Bounds on the pair-binding energy of a 12-site piece of the square lattice in the attractive Hubbard model

The sites, with one orbital each, lie on a square grid:

 1   2   3
 4   5   6   7
 8   9      10  11
            12

The 14 nearest-neighbour bonds are 1–2–3, 4–5–6–7, 8–9, 10–11, 1–4, 2–5, 3–6, 4–8, 5–9, 7–10 and 10–12. The Hamiltonian is H = −t Σ hᵢⱼ + U Σ nᵢ↑nᵢ↓, where hᵢⱼ = Σσ (c†ᵢσ cⱼσ + h.c.) hops along a bond. Here t = 1 and U = −3, so energies are in units of t.

E(N) is the lowest energy of this finite lattice model with N electrons and any spin. We bound Δ = E(6) + E(4) − 2E(5).

Bounds are rounded outwards (lower ones down, upper ones up). Differences and percentages come from the printed numbers.

The one-electron levels are ±2.7225, ±1.8632, ±1.4142, ±1, ±0.3415 and 0 (twice), so five free electrons leave an open shell, with one in the orbital at −1.4142. Site by site, the frontier orbital is (0, 0.32, 0.45, −0.32, 0, 0.32, 0, −0.45, −0.32, −0.32, −0.22, −0.22) at −1.4142.

energy | N = 4 | N = 5 | N = 6 | second difference
free electrons | −9.1714 | −10.5856 | −11.9998 | 0.0000
least interaction energy | −6 | −6 | −9 | −3
best determinant found (upper bounds) | −10.758 | −12.541 | −14.937 | −0.613
Lanczos vector (upper bounds) | −11.270 | −13.136 | −15.837 | −0.835

The Lanczos vectors have spins 0, 1/2 and 0. To prove Δ < 0, a lower bound on E(5) must exceed the mean of its neighbours' upper bounds, −13.5535. For each N we minimize ⟨H⟩ over moments for which ⟨A†B⟩ is a positive semidefinite matrix and ⟨A†(Σnᵢ − N)⟩ = 0, averaging over the symmetry (11↔12), and verify the dual solution in interval arithmetic. For N = 5 every multiplet has a member with total Sᶻ = ½, so that is fixed too. Rung 0 draws A and B from 1, cᵢσ, nᵢ, nᵢ↑nᵢ↓, cᵢ↑cᵢ↓ and the spins Sᵢ, and each later rung adds a family, all together with adjoints, spin-rotated images and i ↔ j.

rung | added | most moments | seconds | E(4) ≥ | E(5) ≥ | E(6) ≥ | Δ ≥ | Δ ≤
0 | – | 758 | 0.8 | −15.172 | −16.586 | −21.000 | −9.900 | 6.065
1 | nᵢ↓cᵢ↑ on the 12 sites | 1092 | 1.8 | −11.766 | −13.894 | −16.483 | −1.977 | 0.681
2 | c†ⱼ↓cᵢ↑cᵢ↓ on the 14 bonds | 2581 | 14 | −11.672 | −13.763 | −16.413 | −1.813 | 0.419

No rung decides the sign of Δ, which the trial states put at −0.835. The last brackets on the three energies are 0.402, 0.627 and 0.576 wide, which makes that on Δ 2.232 wide, or 267% of the trial states' |Δ|.

Rung 2 gives these bounds when it is told less about the sector. With only the mean number fixed, it admits an equal mixture of 4 and 6 electrons, so no list of operators could prove Δ < 0.

rung 2 with | E(4) ≥ | E(5) ≥ | E(6) ≥ | Δ ≥ | Δ ≤
no condition on Sᶻ | −11.672 | −14.113 | −16.413 | −1.813 | 1.119
only ⟨Σnᵢ⟩ = N | −11.673 | −14.114 | −16.414 | −1.815 | 1.121

These are some of the last rung's uncertified moments, with the symmetry-averaged trial states' in brackets.

moment | N = 4 | N = 5 | N = 6
⟨n₁⟩ | 0.206 (0.151) | 0.301 (0.152) | 0.381 (0.187)
⟨n₂⟩ | 0.380 (0.316) | 0.495 (0.348) | 0.564 (0.474)
⟨n₃⟩ | 0.237 (0.112) | 0.353 (0.315) | 0.437 (0.545)
⟨n₄⟩ | 0.427 (0.348) | 0.508 (0.533) | 0.593 (0.672)
⟨n₅⟩ | 0.598 (0.683) | 0.584 (0.610) | 0.607 (0.557)
⟨n₆⟩ | 0.447 (0.296) | 0.558 (0.532) | 0.655 (0.647)
⟨n₇⟩ | 0.391 (0.455) | 0.466 (0.469) | 0.492 (0.399)
Σ⟨nᵢ↑nᵢ↓⟩ | 1.152 (1.019) | 1.421 (1.156) | 1.915 (1.749)

Around other electron numbers, rung 2 gives:

N | E(N) ≥ | E(N) ≤ | Δ ≥ | trial Δ | Δ ≤
2 | −6.366 | −6.221 | – | – | –
3 | −8.649 | −8.247 | −1.544 | −0.997 | −0.193
4 | −11.672 | −11.270 | 0.128 | 1.157 | 1.961
5 | −13.763 | −13.136 | −1.813 | −0.835 | 0.419
6 | −16.413 | −15.837 | −0.327 | 1.124 | 2.276
7 | −18.238 | −17.414 | −2.176 | −0.937 | 0.711
8 | −20.591 | −19.928 | −0.457 | 1.260 | 2.586
9 | −22.075 | −21.182 | – | – | –